Which of P, Q, G, T1 and T2 are needed: 10 electrons in 8 orbitals of CuCl(CO)

CuCl(CO), bent to 120°. It lies in the xy plane. We keep 10 electrons in 8 localized RHF/def2-SVP orbitals, and freeze the other 50. Filled in the mean field: 1 = sp(C), 2 = d(Cu), 3 = p(Cl), 4 = p′(Cl), 5 = pz(Cl). Empty: 6 = s(Cu), 7 = outer πz(Cu–Cl), 8 = outer π(Cu–Cl). Outer orbitals lie beyond the valence shells.

H = Σ h_pq E_pq + ½ Σ (pq|rs)(E_pq E_rs − δ_qr E_ps), where E_pq = a_p†a_q + b_p†b_q, and a and b annihilate up and down electrons. Our bounds are for this finite model, defined by these rounded integrals, with h_pq = h_qp, (pq|rs) = (qp|rs) = (rs|pq) and all others zero. Repulsion integrals under 6 were replaced by their mean field. All energies are in millihartree.
h11 = −3220, h22 = −3835, h33 = −3572, h44 = −3469, h55 = −3465, h66 = −2520, h77 = −2695, h88 = −2706, h12 = 90, h13 = −66, h14 = 16, h16 = 54, h18 = 10, h23 = 4, h24 = 1, h26 = 122, h28 = −27, h36 = 106, h38 = 24, h46 = 69, h48 = 2, h57 = 30, h68 = −24
(11|11) = 642, (11|22) = 377, (11|33) = 189, (11|44) = 177, (11|55) = 176, (11|66) = 292, (11|77) = 190, (11|88) = 196, (22|22) = 997, (22|33) = 278, (22|44) = 242, (22|55) = 242, (22|66) = 370, (22|77) = 278, (22|88) = 282, (33|33) = 488, (33|44) = 445, (33|55) = 444, (33|66) = 250, (33|77) = 480, (33|88) = 482, (44|44) = 511, (44|55) = 454, (44|66) = 237, (44|77) = 447, (44|88) = 490, (55|55) = 509, (55|66) = 237, (55|77) = 488, (55|88) = 448, (66|66) = 279, (66|77) = 250, (66|88) = 252, (77|77) = 524, (77|88) = 475, (88|88) = 526
(12|12) = 7, (16|16) = 34, (26|26) = 14, (34|34) = 28, (35|35) = 28, (36|36) = 23, (37|37) = 77, (38|38) = 78, (45|45) = 28, (46|46) = 8, (47|47) = 12, (48|48) = 82, (56|56) = 6, (57|57) = 84, (58|58) = 12, (67|67) = 9, (68|68) = 10, (78|78) = 25
(11|12) = −26, (11|16) = −95, (11|18) = 30, (11|36) = 20, (11|38) = −12, (11|48) = 22, (11|57) = 22, (11|68) = −29, (22|13) = 11, (22|23) = −8, (22|26) = −68, (22|28) = 27, (22|36) = 42, (22|46) = 7, (22|48) = 44, (22|57) = 45, (22|68) = −12, (33|16) = 7, (33|18) = −7, (33|26) = −9, (33|36) = −49, (33|46) = −15, (33|48) = −30, (33|57) = −35, (33|68) = 12, (44|16) = 6, (44|18) = −7, (44|26) = −7, (44|36) = −46, (44|46) = −20, (44|48) = −31, (44|57) = −33, (44|68) = 12, (55|16) = 7, (55|18) = −6, (55|26) = −6, (55|36) = −45, (55|46) = −17, (55|48) = −26, (55|57) = −37, (55|68) = 11, (66|16) = −6, (66|26) = −11, (66|36) = 13, (66|38) = 8, (66|48) = 23, (66|57) = 22, (77|16) = 8, (77|18) = −6, (77|26) = −7, (77|36) = −46, (77|46) = −15, (77|48) = −38, (77|57) = −54, (77|68) = 12, (88|18) = −7, (88|26) = −10, (88|36) = −47, (88|38) = −8, (88|46) = −18, (88|48) = −46, (88|57) = −42, (88|68) = 14
(12|16) = 8, (16|18) = −10, (16|68) = 6, (34|38) = −8, (35|37) = −8, (36|38) = 6, (36|46) = 6, (36|48) = 14, (36|57) = 15, (38|48) = 6, (38|68) = −7, (45|78) = 21, (47|58) = 12, (48|57) = 60, (48|68) = −6

We want the energy E of the lowest singlet to within 1. In which order should the standard conditions be added, and which make others redundant? The variational 2-RDM (two-electron reduced density matrix) lower bound, or bootstrap, is a semidefinite program. Its unknowns are the one- and two-body moments (expectation values), and it minimizes ⟨H⟩ under conditions that the true state meets. The moments that it finds, the minimizer, need not be those of any state. They can be taken real, and averaged over spin rotations and the changes of orbitals' signs that leave H unchanged. They obey the sum rules ⟨N⟩ = 10, ⟨E_pq N⟩ = 10⟨E_pq⟩ and ⟨S²⟩ = 0, with ⟨b_p†a_q S₊⟩ = 0 since S₊ = Σ a_p†b_p annihilates a singlet. The usual conditions are ⟨O†O⟩ ≥ 0 for every O that removes two electrons (the P condition), adds two (Q) or moves one (G), and each splits into a singlet and a triplet block by the spin of O. We start with G alone. We leave aside doublet T2, which is by far the largest block. At each step we try several further conditions, and keep the cheapest that meets the target, or else the cheapest that gains at least two thirds as much as the best.

For orbital 1, say, α1 = a1†a1, β1 = b1†b1, α1′ = 1 − α1, n1 = E11, m1 = 2 − n1, S1 is its spin, and z1 and s1 project on zero and single occupation. A configuration lists the number of electrons in each orbital. The upper bound comes from a trial state, here the lowest singlet eigenvector, at −20082.762. Its main configurations, with their weights rounded down, are 22222000 98.8%, 22211011 0.26%, 22220020 0.18%, 22202002 0.16%, 22022020 0.14%, 22022002 0.14%. Numbers are computed in floating point unless they are called proved. Proved bounds are rounded outwards. Unproved energies and gains can be off by 1 in their last digit, as we round them so that they add up. Working uses the printed numbers, an expectation value given without working uses the unrounded moments, and a 0 may be a small number rounded.

Step 1. G alone gives −20101.116, which leaves a gap of 18.354. We show a few of the moments, rounded, in units of 10⁻⁴. We mostly pick ones that differ a lot from the trial state's, or that a test below depends on.
moment | meaning | trial state | minimizer
n6 | electrons in s(Cu) | 37 | 302
m1n6 | holes in sp(C) times electrons in s(Cu) | 20 | 147
m3n6 | holes in p(Cl) times electrons in s(Cu) | 34 | 378
S1·S6 | spin correlation of sp(C) and s(Cu) | 0 | −1
E73² | a pair from p(Cl) to outer πz(Cu–Cl) | −772 | −1762
E83² | a pair from p(Cl) to outer π(Cu–Cl) | −772 | −1749
E84² | a pair from p′(Cl) to outer π(Cu–Cl) | −818 | −1448
Against the trial state, the minimizer changes the terms of H that move no electrons by +18.25. Among the others, it saves most on moving a pair from p(Cl) to outer πz(Cu–Cl) (−7.62), then a pair from p(Cl) to outer π(Cu–Cl) (−7.62), then a pair from p′(Cl) to outer π(Cu–Cl) (−5.17).
With K = n6 + n7 + n8 electrons excited, ⟨K(K − 1)⟩/⟨K⟩ would be 1 for double excitations alone. It is 1.00 in the trial state and 3.40 in the minimizer, whose excitations come in larger bunches.

To find the numbered tests, we scan thousands of simple inequalities at the minimizer, and pick a few that it breaks, favouring short ones with a large estimated gain.

(1) This tests the spins and occupations of sp(C) and s(Cu) with the Q operators u = a1†b6† and v = b1†a6†.
⟨u†u⟩ = ⟨α1′β6′⟩ = ⟨α1′ − α1′β6⟩ = 14 − 36 = −22, which is already impossible
⟨v†v⟩ = ⟨β1′α6′⟩ = ⟨β1′ − β1′α6⟩ = 14 − 36 = −22, which is already impossible
⟨u†v⟩ = ⟨−a1†b6†b1a6⟩ = −1
For O = u + v, ⟨O†O⟩ = −22 + (−22) + 2(−1) = −46, which is impossible. The trial state gives 0.4.

(2) This tests the amplitude for moving a pair from p(Cl) to outer π(Cu–Cl) with the P operators u = a8b8, v = a3b3 and w = a4b4.
⟨u†u⟩ = ⟨α8β8⟩ = 66
⟨v†v⟩ = ⟨α3β3⟩ = ⟨1 − α3′ − β3′ + α3′β3′⟩ = 10000 − 106 − 106 + 101 = 9889
⟨w†w⟩ = ⟨α4β4⟩ = ⟨1 − α4′ − β4′ + α4′β4′⟩ = 10000 − 80 − 80 + 45 = 9885
⟨u†v⟩ = ⟨a8†b8†b3a3⟩ = −874
⟨u†w⟩ = ⟨a8†b8†b4a4⟩ = −724
⟨v†w⟩ = ⟨a4†b4†b3a3⟩ = −10
For O = 15u + v + w, ⟨O†O⟩ = 225(66) + 9889 + 9885 + 30(−874) + 30(−724) + 2(−10) = −13336, which is impossible. The trial state gives 3393.

Erdahl's T1 condition is ⟨O†O + OO†⟩ ≥ 0 for any sum O of products of three annihilators. The three-body terms cancel. T2 is like T1, but for products of a creator followed by two annihilators. Doublet or quartet limits O to that spin.
A condition's cost is its number of Lagrange multipliers: one for an equation or inequality, and r(r + 1)/2 for each spin block with r rows, which makes 6304 for P, Q and G. Its least eigenvalue is that of its matrix at the current minimizer, in the moments' units, with a row for each distinct product of operators. Its gain is the rise in the bound when we add it and solve again.
condition | cost | least eigenvalue | gain
singlet P | 666 | −391 | 9.560
triplet P | 406 | −5.3 | 0.062
singlet Q | 666 | −432 | 10.699
triplet Q | 406 | −24 | 1.836
doublet T1 | 14196 | −404 | 13.729
quartet T1 | 1596 | −19 | 2.291
quartet T2 | 25200 | −144 | 12.898
We keep singlet Q, and the gap falls to 7.655.

Step 2.
moment | meaning | trial state | minimizer
n6 | electrons in s(Cu) | 37 | 281
m3n6 | holes in p(Cl) times electrons in s(Cu) | 34 | 287
S1·S6 | spin correlation of sp(C) and s(Cu) | 0 | −12
E73² | a pair from p(Cl) to outer πz(Cu–Cl) | −772 | −1332
E83² | a pair from p(Cl) to outer π(Cu–Cl) | −772 | −1355
⟨K(K − 1)⟩/⟨K⟩ is 2.51, against 1.00 in the trial state.

(3) The spin of s(Cu) can couple to sp(C) only while that holds one electron, and S1·S6 is −¾ in a singlet and ¼ in a triplet. So S1·S6 ≥ −¾ s1.
⟨¾ s1 + S1·S6⟩ = ¾(4) + (−12) = −9, which is impossible. The trial state gives 0.2.

(4) This tests the amplitude for moving a pair from p(Cl) to outer πz(Cu–Cl) with the P operators u = a7b7, v = a3b3 and w = a5b5.
⟨u†u⟩ = ⟨α7β7⟩ = 33
⟨v†v⟩ = ⟨α3β3⟩ = ⟨1 − α3′ − β3′ + α3′β3′⟩ = 10000 − 97 − 97 + 95 = 9901
⟨w†w⟩ = ⟨α5β5⟩ = ⟨1 − α5′ − β5′ + α5′β5′⟩ = 10000 − 58 − 58 + 30 = 9914
⟨u†v⟩ = ⟨a7†b7†b3a3⟩ = −666
⟨u†w⟩ = ⟨a7†b7†b5a5⟩ = −494
⟨v†w⟩ = ⟨a5†b5†b3a3⟩ = 43
For O = 20u + v + w, ⟨O†O⟩ = 400(33) + 9901 + 9914 + 40(−666) + 40(−494) + 2(43) = −13299, which is impossible. The trial state gives 940.

condition | cost | least eigenvalue | gain
singlet P | 666 | −96 | 3.969
triplet P | 406 | −4.4 | 0.054
triplet Q | 406 | −20 | 1.960
doublet T1 | 14196 | −101 | 6.355
quartet T1 | 1596 | −20 | 2.117
quartet T2 | 25200 | −78 | 5.470
We keep doublet T1, and the gap falls to 1.300.

Step 3. The unit is now 10⁻⁵.
moment | meaning | trial state | minimizer
n6 | electrons in s(Cu) | 370 | 1160
z1 | sp(C) empty | 49 | 69
m2n6 | holes in d(Cu) times electrons in s(Cu) | 50 | 440
m3n6 | holes in p(Cl) times electrons in s(Cu) | 342 | 1295
E83² | a pair from p(Cl) to outer π(Cu–Cl) | −7717 | −8332
⟨K(K − 1)⟩/⟨K⟩ is 1.60, against 1.00 in the trial state.

(5) The spin of sp(C) can't pair fully with d(Cu) and s(Cu) at once. They have spin j ≤ 1, and its product with a spin ½ is at least −(j + 1)/2. So S1·(S2 + S6) ≥ −s1.
⟨s1 + S1·S2 + S1·S6⟩ = 12 + 7 + (−28) = −9, which is impossible. The trial state gives 2.1.

(6) This tests the spins and occupations of d(Cu) and s(Cu) with the Q operators u = a2†b6† and v = b2†a6†.
⟨u†u⟩ = ⟨α2′β6′⟩ = ⟨α2′ − α2′β6⟩ = 59 − 92 = −33, which is already impossible
⟨v†v⟩ = ⟨β2′α6′⟩ = ⟨β2′ − β2′α6⟩ = 59 − 92 = −33, which is already impossible
⟨u†v⟩ = ⟨−a2†b6†b2a6⟩ = −35
For O = u + v, ⟨O†O⟩ = −33 + (−33) + 2(−35) = −136, which is impossible. The trial state gives 0.

condition | cost | least eigenvalue | gain
singlet P | 666 | −53 | 0.293
triplet P | 406 | −32 | 0.054
triplet Q | 406 | −74 | 0.666
quartet T1 | 1596 | −3.8 | 0.000
quartet T2 | 25200 | −57 | 0.612
The last addition has cut the gain of quartet T1 from 2.117 to 0.000. We keep triplet Q, and the gap falls to 0.634.

That meets the target. Have later blocks made earlier ones redundant? We try without each, as long as one of P, Q and G stays whole to keep the moments bounded.
without | cost saved | gap
singlet G | 2080 | 8.511
triplet G | 2080 | 1.156
singlet Q | 666 | 3.553
doublet T1 | 14196 | 5.695
triplet Q | 406 | 1.300
The target needs each of these.

T2′ extends T2 by letting each of its two squares add its own single annihilators, on any of the same orbitals, to O.
We are left with singlet G, triplet G, singlet Q, doublet T1 and triplet Q, which cost 19428 and leave 0.634. For comparison, P, Q and G leave 3.057, and all nine blocks leave 0.202. Adding all of T2′ to those, at a cost of 164856, would leave 0.011.

For the conditions that we kept, the Lagrange multipliers write H as a constant plus terms with nonnegative expectation values (a sum-of-squares certificate, too long to print). Rounding them and the trial state, checking in exact arithmetic and rounding the result outwards proves −20083.396 ≤ E ≤ −20082.761.
Evaluating the certificate in the trial state shows where the remaining gap is, rounded so as to add up: 0.095 in singlet G, 0.127 in triplet G, 0.058 in singlet Q, 0.347 in doublet T1 and 0.007 in triplet Q.